Raising a 2-RDM bound without knowing the answer: 8 electrons in 7 orbitals of [CH₃CH₂···H···H]⁻ with H1 2.38 Å from C2 and 0.78 Å from H9

The reacting complex [CH₃CH₂···H···H]⁻, with H1 2.38 Å from C2 and 0.78 Å from H9, in a straight line. Bond lengths in Å: C2–H4, C2–H5 1.09. We keep 8 electrons in 7 localized RHF/6-31G* orbitals, and freeze the other 12. Filled in the mean field: 1 = σ(C2–H4), 2 = σ(C2–H5), 3 = σ(H1–H9), 4 = sp(C2). Empty: 5 = σ*(C2–H4), 6 = σ*(C2–H5), 7 = σ*(H1–H9).

H = Σ h_pq E_pq + ½ Σ (pq|rs)(E_pq E_rs − δ_qr E_ps), where E_pq = a_p†a_q + b_p†b_q, and a and b annihilate up and down electrons. Our bounds are for this finite model, defined by these rounded integrals, with h_pq = h_qp, (pq|rs) = (qp|rs) = (rs|pq) and all others zero. Repulsion integrals under 10 were replaced by their mean field. All energies are in millihartree.
h11 = −2920, h22 = −2920, h33 = −2115, h44 = −2637, h55 = −2142, h66 = −2142, h77 = −1564, h12 = −154, h13 = −4, h14 = −94, h15 = −356, h16 = −55, h23 = −4, h24 = −94, h25 = −55, h26 = −356, h34 = −55, h37 = −200, h45 = −7, h46 = −7, h47 = 210, h56 = −17, h57 = 12, h67 = 12
(11|11) = 676, (11|22) = 383, (11|33) = 166, (11|44) = 410, (11|55) = 627, (11|66) = 413, (11|77) = 196, (22|22) = 676, (22|33) = 166, (22|44) = 410, (22|55) = 413, (22|66) = 627, (22|77) = 196, (33|33) = 632, (33|44) = 233, (33|55) = 169, (33|66) = 169, (33|77) = 598, (44|44) = 545, (44|55) = 440, (44|66) = 440, (44|77) = 279, (55|55) = 634, (55|66) = 448, (55|77) = 203, (66|66) = 634, (66|77) = 203, (77|77) = 617
(12|12) = 14, (14|14) = 25, (15|15) = 152, (16|16) = 20, (24|24) = 25, (25|25) = 20, (26|26) = 152, (37|37) = 158, (45|45) = 28, (46|46) = 28, (47|47) = 33, (56|56) = 26
(11|12) = 19, (11|25) = 33, (11|26) = 88, (11|37) = 27, (11|45) = 30, (11|46) = −21, (11|47) = −61, (11|56) = 10, (22|12) = 19, (22|15) = 88, (22|16) = 33, (22|37) = 27, (22|45) = −21, (22|46) = 30, (22|47) = −61, (22|56) = 10, (33|15) = 13, (33|26) = 13, (33|47) = 65, (44|14) = 29, (44|15) = 93, (44|24) = 29, (44|26) = 93, (44|34) = 12, (44|37) = 47, (44|47) = −69, (44|56) = −22, (55|12) = 14, (55|15) = 11, (55|25) = 23, (55|26) = 104, (55|37) = 28, (55|45) = 21, (55|46) = −12, (55|47) = −69, (66|12) = 14, (66|15) = 104, (66|16) = 23, (66|26) = 11, (66|37) = 28, (66|45) = −12, (66|46) = 21, (66|47) = −69, (77|14) = 12, (77|15) = 24, (77|24) = 12, (77|26) = 24, (77|37) = 31, (77|47) = 59
(12|15) = 10, (12|16) = 14, (12|25) = 14, (12|26) = 10, (12|56) = 14, (14|15) = 12, (14|45) = 20, (15|26) = 40, (15|47) = −23, (16|25) = 13, (16|56) = 19, (24|26) = 12, (24|46) = 20, (25|56) = 19, (26|47) = −23, (34|37) = 27

We want a good lower bound on the energy E of the lowest singlet, and will compare with a trial state only at the end. The variational 2-RDM (two-electron reduced density matrix) lower bound, or bootstrap, is a semidefinite program. Its unknowns are the one- and two-body moments (expectation values), and it minimizes ⟨H⟩ under conditions that the true state meets. The moments that it finds, the minimizer, need not be those of any state. They can be taken real, and averaged over spin rotations. We start with the sum rules ⟨N⟩ = 8, ⟨E_pq N⟩ = 8⟨E_pq⟩ and ⟨S²⟩ = 0, and with ⟨O†O⟩ ≥ 0 for every O that removes two electrons (the P condition), adds two (Q) or moves one (G). At each step we try further conditions, going on to larger ones, up to a limit, if none gains much. We shortlist them by their results, and from that list keep the cheapest that gains at least half as much as the best.

For orbital 1, say, α1 = a1†a1, β1 = b1†b1, α1′ = 1 − α1, n1 = E11, m1 = 2 − n1, S1 is its spin, and z1 and s1 project on zero and single occupation. Numbers are computed in floating point unless they are called proved. Proved bounds are rounded outwards. Unproved energies and gains can be off by 1 in their last digit, as we round them so that they add up. Working uses the printed numbers, an expectation value given without working uses the unrounded moments, and a 0 may be a small number rounded.

Step 1. P, Q and G give −11762.782. We show a few of the moments, rounded, in units of 10⁻⁴.
moment | meaning | minimizer
n7 | electrons in σ*(H1–H9) | 248
m3 | holes in σ(H1–H9) | 233
n5 | electrons in σ*(C2–H4) | 192
m3n7 | holes in σ(H1–H9) times electrons in σ*(H1–H9) | 466
m1n5 | holes in σ(C2–H4) times electrons in σ*(C2–H4) | 339
m2n6 | holes in σ(C2–H5) times electrons in σ*(C2–H5) | 339
S1·S2 | spin correlation of σ(C2–H4) and σ(C2–H5) | −10
S5·S6 | spin correlation of σ*(C2–H4) and σ*(C2–H5) | −9
S1·S5 | spin correlation of σ(C2–H4) and σ*(C2–H4) | −8
E73² | a pair from σ(H1–H9) to σ*(H1–H9) | −2141
E51² | a pair from σ(C2–H4) to σ*(C2–H4) | −1758
E62² | a pair from σ(C2–H5) to σ*(C2–H5) | −1758

Erdahl's T1 condition is ⟨O†O + OO†⟩ ≥ 0 for any sum O of products of three annihilators. The three-body terms cancel. T2 is like T1, but for products of a creator followed by two annihilators. The negative eigenvalues of the whole T1 matrix, over spin orbitals, add up to −508 in those units, with most weight on products of the orbitals 156 (12%), 256 (12%), 137 (12%) and 237 (12%). Those of T2 add up to −2443, led by 3†47 (4%), 4†13 (3%), 4†23 (3%) and 5†37 (3%).

To find the numbered tests, we scan thousands of simple inequalities at the minimizer, and pick a few that it breaks, favouring short ones with a large estimated gain.

(1) This tests the amplitude for moving a pair from σ(H1–H9) to σ*(H1–H9) with the T1 operators u = a4a7b7 and v = a3b3a4, writing (u,v) for ⟨u†v + vu†⟩.
(u,u) = ⟨α4α7β7 + α4′α7′β7′⟩ = ⟨α4′ − α4′α7 − α4′β7 + α7β7⟩ = 24 − 23 − 22 + 123 = 102
(v,v) = ⟨α3β3α4 + α3′β3′α4′⟩ = ⟨1 − α3′ − β3′ − α4′ + α3′β3′ + α3′α4′ + β3′α4′⟩ = 10000 − 117 − 117 − 24 + 116 + 11 + 12 = 9881
(u,v) = ⟨a7†b7†b3a3⟩ = −1071
For O = 9u + v, (O,O) = 81(102) + 9881 + 18(−1071) = −1135, which is impossible.

(2) X = α3′ + α4′ − α7 takes integer values, so X(X − 1) ≥ 0.
⟨½X(X − 1)⟩ = ⟨α7 + α3′α4′ − α3′α7 − α4′α7⟩ = 124 + 11 − 116 − 23 = −4, which is impossible.

T2′ extends T2 by letting each of its two squares add its own single annihilators, on any of the same orbitals, to O. Braces limit O to some orbitals. Three sets in braces give the orbitals for each of O's three factors. Doublet or quartet limits O to that spin. We can ask that a few orbitals have a positive reduced density matrix, with only the electron numbers and spins that the other orbitals can complete. Its higher moments are new unknowns, shared with any other condition on those orbitals.
A condition's cost is its number of Lagrange multipliers: one for an equation or inequality, and r(r + 1)/2 for each spin block with r rows, which makes 3724 for P, Q and G. Its least eigenvalue is that of its matrix at the current minimizer, in the moments' units, with a row for each distinct product of operators. Its gain is the rise in the bound when we add it and solve again. A density matrix has a row for each allowed state. Higher moments are chosen to make the least eigenvalue as large as possible, even where kept conditions share them.
To search for good orbitals for a type of condition, we estimate the gains of many choices, solve with up to three of the most promising, and list the best. Other candidates may just take the orbitals of a numbered test. In all we solve with 19 conditions, and list 9.
condition | cost | least eigenvalue | gain
(2) alone | 1 | – | 0.106
(1) with any coefficients | 3 | −14 | 0.188
(2) for every choice of orbitals | 35 | – | 0.119
T1 on {3,4,7} | 37 | −14 | 0.338
density matrix of {3,4,7} | 105 | −1.4 | 0.437
T2′ on {3,7}†{4}{3,4,7} | 146 | −9.5 | 0.106
T1 on {1,2,5,6} | 220 | −15 | 0.577
quartet T2 on {1,2,4,5,6}†{1,5,6}{2,5,6} | 465 | −13 | 0.870
T1 on {1,2,4}{4,5,6}{1,2,5,6} | 721 | −15 | 1.052
We keep T1 on {1,2,5,6}, and the bound rises to −11762.205.

Step 2. From here on we mostly pick moments that have changed a lot, or that a test below depends on.
moment | meaning | last minimizer | minimizer
m1m2 | holes in σ(C2–H4) times holes in σ(C2–H5) | 77 | 26
m3n5 | holes in σ(H1–H9) times electrons in σ*(C2–H4) | 25 | 55
m3n6 | holes in σ(H1–H9) times electrons in σ*(C2–H5) | 25 | 55
E74 | an electron from sp(C2) to σ*(H1–H9) | 120 | 121
E61E52 | electrons from σ(C2–H4) to σ*(C2–H5) and from σ(C2–H5) to σ*(C2–H4) | −266 | −209

The negative eigenvalues of T1 add up to −393, led by 477 (9%), 457 (9%), 467 (9%) and 456 (7%). Those of T2 add up to −2535, led by 3†47 (6%), 4†13 (3%), 4†23 (3%) and 1†47 (3%).

We solve with 24 conditions, and list 9.
condition | cost | least eigenvalue | gain
density matrix of {3,4,7} | 105 | −1.7 | 0.566
T1 on {2,3,4,7} | 220 | −17 | 0.332
T2′ on {4,7}†{3,7}{3,4,7} | 274 | −22 | 0.312
T1 on {1,4,6}{1,2,5,6}{2,4,5,6} | 796 | −8.6 | 0.486
quartet T2 on {1,2,4,7}†{1,4,5,7}{2,4,5,7} | 820 | −13 | 0.344
T1 on {2,3,4,6,7} | 875 | −19 | 0.498
quartet T2 on {1,2,4,7}†{1,4,5,6,7}{2,4,5,6,7} | 1830 | −14 | 0.755
T2′ on {3,4,6,7}†{3,7}{2,3,4,7} | 1921 | −37 | 0.405
T1 on {1,4,6}{2,4,5,7}{1,2,5,6,7} | 2020 | −13 | 0.563
The last addition has raised the gain of the density matrix of {3,4,7} from 0.437 to 0.566. We keep the density matrix of {3,4,7}, and the bound rises to −11761.639.

Step 3. The unit is now 10⁻⁵.
moment | meaning | last minimizer | minimizer
n5 | electrons in σ*(C2–H4) | 1893 | 1807
z4 | sp(C2) empty | 248 | 204
m3m4 | holes in σ(H1–H9) times holes in sp(C2) | 693 | 24
m4n7 | holes in sp(C2) times electrons in σ*(H1–H9) | 981 | 459
E41 | an electron from σ(C2–H4) to sp(C2) | 125 | 156

The negative eigenvalues of T1 add up to −3325, led by 456 (11%), 157 (7%), 267 (7%) and 145 (5%). Those of T2 add up to −15933, led by 4†12 (4%), 1†46 (4%), 2†45 (4%) and 5†26 (3%).

(3) This tests the amplitude for moving a pair from σ(C2–H4) to sp(C2) with the T1 operators u = a1b1a5, v = a4b4a5 and w = a3b3a5.
(u,u) = ⟨α1β1α5 + α1′β1′α5′⟩ = ⟨α5 + α1′β1′ − α1′α5 − β1′α5⟩ = 904 + 747 − 835 − 780 = 36
(v,v) = ⟨α4β4α5 + α4′β4′α5′⟩ = ⟨α5 + α4′β4′ − α4′α5 − β4′α5⟩ = 904 + 204 − 164 − 160 = 784
(w,w) = ⟨α3β3α5 + α3′β3′α5′⟩ = ⟨α5 + α3′β3′ − α3′α5 − β3′α5⟩ = 904 + 1160 − 37 − 39 = 1988
(u,v) = ⟨a4†b4†b1a1⟩ = 248
(u,w) = ⟨a3†b3†b1a1⟩ = −42
(v,w) = ⟨a4†b4†b3a3⟩ = 240
For O = 16u − 5v + w, (O,O) = 256(36) + 25(784) + 1988 − 160(248) + 32(−42) − 10(240) = −12620, which is impossible.

The stability condition is ⟨[O†, [H, O]]⟩ ≥ 0 for every combination O of the E_pq, which keeps N and S and so can't lower the energy.
We solve with 11 conditions, and list 7.
condition | cost | least eigenvalue | gain
T1 on {1,3,4,5} | 220 | −52 | 0.103
T1 on {1,2,4,5,6} | 875 | −86 | 0.632
density matrix of {1,2,5,6} | 902 | −2.0 | 0.524
density matrix of {1,3,4,5} | 902 | −1.6 | 0.185
stability condition | 1225 | – | 0.000
T2′ on {1,2,5,6}†{5,6}{1,2,5,6} | 1806 | −58 | 0.294
quartet T2 on {1,2,4,7}†{1,4,5,6,7}{2,4,5,6,7} | 1830 | −108 | 0.427
We keep T1 on {1,2,4,5,6}, and the bound rises to −11761.007.

Step 4.
moment | meaning | last minimizer | minimizer
m4 | holes in sp(C2) | 528 | 417
n5 | electrons in σ*(C2–H4) | 1807 | 1755
m4n5 | holes in sp(C2) times electrons in σ*(C2–H4) | 649 | 428
S2·S5 | spin correlation of σ(C2–H5) and σ*(C2–H4) | 33 | 46
E21 | an electron from σ(C2–H4) to σ(C2–H5) | 177 | 195

The negative eigenvalues of T1 add up to −2038, led by 157 (8%), 267 (8%), 456 (8%) and 137 (5%). Those of T2 add up to −10133, led by 4†12 (3%), 5†26 (3%), 6†15 (3%) and 1†46 (3%).

(4) The spin of σ(C2–H5) can couple to σ*(C2–H4) only while that holds one electron, and S2·S5 is −¾ in a singlet and ¼ in a triplet. So S2·S5 ≤ ¼ s5.
⟨¼ s5 − S2·S5⟩ = ¼(152) − 46 = −8, which is impossible.

We solve with 15 conditions, and list 10.
condition | cost | least eigenvalue | gain
density matrix of {2,5} | 15 | −5.9 | 0.008
quartet T2 on {1,2,5,6}†{1,2,5,6}{2,4,5,6} | 820 | −22 | 0.136
density matrix of {1,2,5,6} | 902 | −1.2 | 0.200
density matrices of {1,2,5,6} and {1,4,5,6} | 1804 | −1.3 | 0.239
quartet T2 on {1,2,4,5,6}†{1,4,5,6,7}{2,4,5,6,7} | 2850 | −79 | 0.300
T2′ on {1,4,5,6}†{1,5}{4,5,6,7} | 2891 | −51 | 0.039
quartet T2 on {1,2,5,6}†{1,3,4,5,6,7}{2,3,4,5,6,7} | 3570 | −76 | 0.253
all of T1 | 6958 | −83 | 0.201
T2′ on {1,2,4,5,6}†{1,4,5,6}{1,2,4,5,6} | 9790 | −91 | 0.283
T2′ on {1,2,4,5,6} | 10455 | −103 | 0.286
We keep the density matrix of {1,2,5,6}, and the bound rises to −11760.807.

Step 5.
moment | meaning | last minimizer | minimizer
m4 | holes in sp(C2) | 417 | 371
m1n6 | holes in σ(C2–H4) times electrons in σ*(C2–H5) | 324 | 178
n5n6 | electrons in σ*(C2–H4) times electrons in σ*(C2–H5) | 391 | 149
E52² | a pair from σ(C2–H5) to σ*(C2–H4) | −1388 | −1538
E61² | a pair from σ(C2–H4) to σ*(C2–H5) | −1388 | −1538

The negative eigenvalues of T1 add up to −1267, led by 456 (20%), 157 (8%), 267 (8%) and 156 (5%). Those of T2 add up to −6174, led by 4†12 (5%), 1†46 (4%), 2†45 (4%) and 1†45 (3%).

(5) This tests the amplitude for moving two electrons from sp(C2) and σ*(C2–H4) to σ(C2–H4) and σ*(H1–H9) with the T1 operators u = a4a5a6, v = a1a6a7 and w = a2a5a7.
(u,u) = ⟨α4α5α6 + α4′α5′α6′⟩ = ⟨α4′ − α4′α5 − α4′α6 + α5α6⟩ = 186 − 85 − 85 + 18 = 34
(v,v) = ⟨α1α6α7 + α1′α6′α7′⟩ = ⟨α1′ − α1′α6 − α1′α7 + α6α7⟩ = 834 − 36 − 90 + 92 = 800
(w,w) = ⟨α2α5α7 + α2′α5′α7′⟩ = ⟨α2′ − α2′α5 − α2′α7 + α5α7⟩ = 834 − 36 − 90 + 92 = 800
(u,v) = ⟨−a1†a7†a5a4⟩ = −179
(u,w) = ⟨a2†a7†a6a4⟩ = 179
(v,w) = ⟨a1†a6†a5a2⟩ = −353
For O = 7u + v − w, (O,O) = 49(34) + 800 + 800 + 14(−179) − 14(179) − 2(−353) = −1040, which is impossible.

We solve with 6 conditions, and list 5.
condition | cost | least eigenvalue | gain
(5) alone | 1 | – | 0.007
T1 on {5,7}{6,7}{1,2,4} | 276 | −41 | 0.027
density matrix of {1,4,5,7} | 902 | −1.7 | 0.060
quartet T2 on {1,2,4,5,6,7}†{1,3,4,5,6,7}{2,3,4,5,6,7} | 8001 | −66 | 0.159
T2′ on {1,2,4,5,6}†{1,2,5,6}{1,2,4,5,6,7} | 17363 | −89 | 0.218
We keep quartet T2 on {1,2,4,5,6,7}†{1,3,4,5,6,7}{2,3,4,5,6,7}, and the bound rises to −11760.648.

Step 6. The unit is now 10⁻⁴.
moment | meaning | last minimizer | minimizer
m1n7 | holes in σ(C2–H4) times electrons in σ*(H1–H9) | 36 | 10
n5n7 | electrons in σ*(C2–H4) times electrons in σ*(H1–H9) | 38 | 11
n6n7 | electrons in σ*(C2–H5) times electrons in σ*(H1–H9) | 38 | 11
E14E75 | electrons from sp(C2) to σ(C2–H4) and from σ*(C2–H4) to σ*(H1–H9) | 39 | 33
E51E62 | electrons from σ(C2–H4) to σ*(C2–H4) and from σ(C2–H5) to σ*(C2–H5) | −546 | −552

The negative eigenvalues of T1 add up to −6, led by 377 (17%), 347 (15%), 156 (14%) and 256 (14%). Those of T2 add up to −28, led by 5†15 (8%), 6†26 (8%), 1†15 (6%) and 2†26 (6%).

condition | cost | least eigenvalue | gain
stability condition | 1225 | – | 0.000
all of T1 | 6958 | −0.80 | 0.013
quartet T2 | 10878 | −0.14 | 0.002
T2′ on {1,2,4,5,6}†{1,2,5,6}{1,2,4,5,6,7} | 17363 | −1.7 | 0.074
T2′ on {1,2,4,5,6,7}†{2,4,5,6}{1,4,5,6,7} | 23271 | −2.1 | 0.120
We keep T2′ on {1,2,4,5,6}†{1,2,5,6}{1,2,4,5,6,7}, and the bound rises to −11760.574.

We stop here, as the conditions' gains have become small next to their total so far.

How much is still missing? The bound has risen by 2.208, while the sum of T2's negative eigenvalues, in units of 10⁻⁴, has gone from −2443 to −26. But that sum can't see what T2 itself misses, so a small one doesn't mean a small gap. To know, we need an upper bound.
A configuration lists the number of electrons in each orbital. The upper bound comes from a trial state, here the lowest singlet eigenvector, at −11760.451. Its main configurations, with their weights rounded down, are 2222000 97.0%, 2202002 1.1%, 0222200 0.70%, 2022020 0.70%, 1122110 0.09%, 1221101 0.05%. So the gap was 2.331 and is now 0.123, with 95% of it closed.

These six additions cost 27466. Leaving out each addition in turn would lose 0.000, 0.182, 0.006, 0.003, 0.015 and 0.074. So T1 on {1,2,5,6} could now be dropped. For comparison, P, Q and G would leave 0.479 with all of T1 at a cost of 6958, or 0.018 with all of T2′ at a cost of 74781.

For the conditions that we kept, the Lagrange multipliers write H as a constant plus terms with nonnegative expectation values (a sum-of-squares certificate, too long to print). Rounding them and the trial state, checking in exact arithmetic and rounding the result outwards proves −11760.575 ≤ E ≤ −11760.450.
Evaluating the certificate in the trial state shows where the remaining gap is, rounded so as to add up: 0.003 in P, 0.005 in Q, 0.074 in G, 0.011 in the density matrix of {3,4,7}, 0.001 in T1 on {1,2,4,5,6}, 0.004 in the density matrix of {1,2,5,6}, 0.009 in quartet T2 on {1,2,4,5,6,7}†{1,3,4,5,6,7}{2,3,4,5,6,7} and 0.016 in T2′ on {1,2,4,5,6}†{1,2,5,6}{1,2,4,5,6,7}. The other condition has under 0.001.